Random isotopes in a harmonic fluorite lattice AB₂: the zero-point energy

Atoms of mass 1 (A) and 2 (B) on an infinite fluorite lattice AB₂ move in three dimensions. A spring along the unit vector d costs ½K(d·(x_i − x_j))², with K = 3 to first neighbours (8/3 springs per atom) and K = 1 to second neighbours (B–B only, 2 springs per atom). Independently, with probability 3/4, each A atom has its mass multiplied by 1/9.
Bound the quantum ground-state energy per atom, e, with ħ = 1.

Bounds and ranges, including those in percent, are rounded outwards (lower ends down, upper ends up). Gaps and other percentages come from the printed bounds.

Let ξ = 1 or 9 be the factor on an A atom's inverse mass, so that ξ_k = ⟨ξᵏ⟩ = 7, 61, 547, 4921. With D the force-constant matrix in mass-weighted coordinates, e = ½ tr √D per atom. This is 2.95920 to 2.96065 if every ξ = 1, and 5.73331 to 5.73575 if every ξ = 9. It is jointly concave in the ξ's and, as a trace norm, jointly convex in their square roots. By Jensen's inequality, the uniform crystal with ξ = 7 gives e ≤ 5.2393, and that with ξ = 25/4 = ⟨√ξ⟩² gives e ≥ 5.0328. With Φ the force constants, D has the spectrum of D′ = √Φ M⁻¹ √Φ, which is linear in the ξ's. Raising one ξ lowers D′^(−1/2), and with it the slope of e in any other, so e is also concave in the probability. Two pure domains thus give e ≥ 1/4 × 2.95920 + 3/4 × 5.73331 ≥ 5.0397.

At most μ₀ = 3 modes per atom can have ω > 0. The moments μ_k = tr Dᵏ per atom are sums over closed walks on the atoms. Staying has the matrix weight Σ K ddᵀ/m, and stepping along a spring −K ddᵀ/m. Using one A atom j times brings a factor ξ_j:
μ₁ = 6 + 8ξ₁ = 62
μ₂ = 19 + 24ξ₁ + 64ξ₂ = 4091
μ₃ = 63 + 114ξ₁ + 288ξ₂ + 512ξ₃ = 298493
μ₄ = 867/4 + 504ξ₁ + 1504ξ₂ + 40ξ₁² + 3072ξ₃ + 4096ξ₄ = 87736995/4

Now 2e sums ω over the modes, and μ_k sums ω²ᵏ. By Hölder's inequality, e ≤ ½√(μ₀μ₁) ≤ 6.8191 and e ≥ ½√(μ₁³/μ₂) ≥ 3.8163. Polynomials that are nonnegative for ω ≥ 0 and have no odd power beyond ω, summed over the modes, do better:
(ω − 1.5)²(ω − 8.5)²(ω² + 20ω + 112.75) = ω⁶ − 161.75ω⁴ + 9212.6875ω² − 25500ω + 18328.921875 ≥ 0, so 51000e ≤ 18328.921875μ₀ + 9212.6875μ₁ − 161.75μ₂ + μ₃, or e ≤ 5.1559.
ω(ω − 3)²(ω − 9)²(19ω³ + 456ω² + 3681ω + 10368) = 19ω⁸ − 3501ω⁶ + 198369ω⁴ − 4035015ω² + 7558272ω ≥ 0, so 15116544e ≥ 4035015μ₁ − 198369μ₂ + 3501μ₃ − 19μ₄, or e ≥ 4.4267.

Such polynomials with n double roots need the moments up to μ_2n, and the best roots are Gauss nodes. The moments are exact, from an expansion in the fluctuations of ξ with the listed number of terms.
n | μ_2n/μ_(2n−1) | terms | e ≥ | e ≤ | gap/upper bound | seconds from n − 1 to n
2 | 73.5 | 1934 | 4.759 | 5.144 | 7.5% | 0.01
3 | 73.5 | 10946 | 4.865 | 5.069 | 4.0% | 0.04
4 | 73.6 | 53926 | 4.991 | 5.061 | 1.4% | 0.2
5 | 73.6 | 244852 | 5.0191 | 5.0454 | 0.52% | 0.7
6 | 73.6 | 1071316 | 5.0272 | 5.0450 | 0.35% | 3
The moments haven't caught up with the lower bound from uniform crystals, and 5.0397 ≤ e ≤ 5.0450.

The random mixture lies at most 0.11% above two pure domains. At other probabilities, with n = 5 or the domains for the lower bound:
probability | μ₁ | μ₂ | e ≥ | e ≤ | excess over domains
0.1 | 20.4 | 638.2 | 3.2366 (domains) | 3.2440 | at most 0.23%
0.25 | 30 | 1435 | 3.6527 (domains) | 3.6596 | at most 0.19%
0.5 | 46 | 2763 | 4.3462 (domains) | 4.3524 | at most 0.15%
0.9 | 71.6 | 4887.8 | 5.4558 (domains) | 5.4614 | at most 0.11%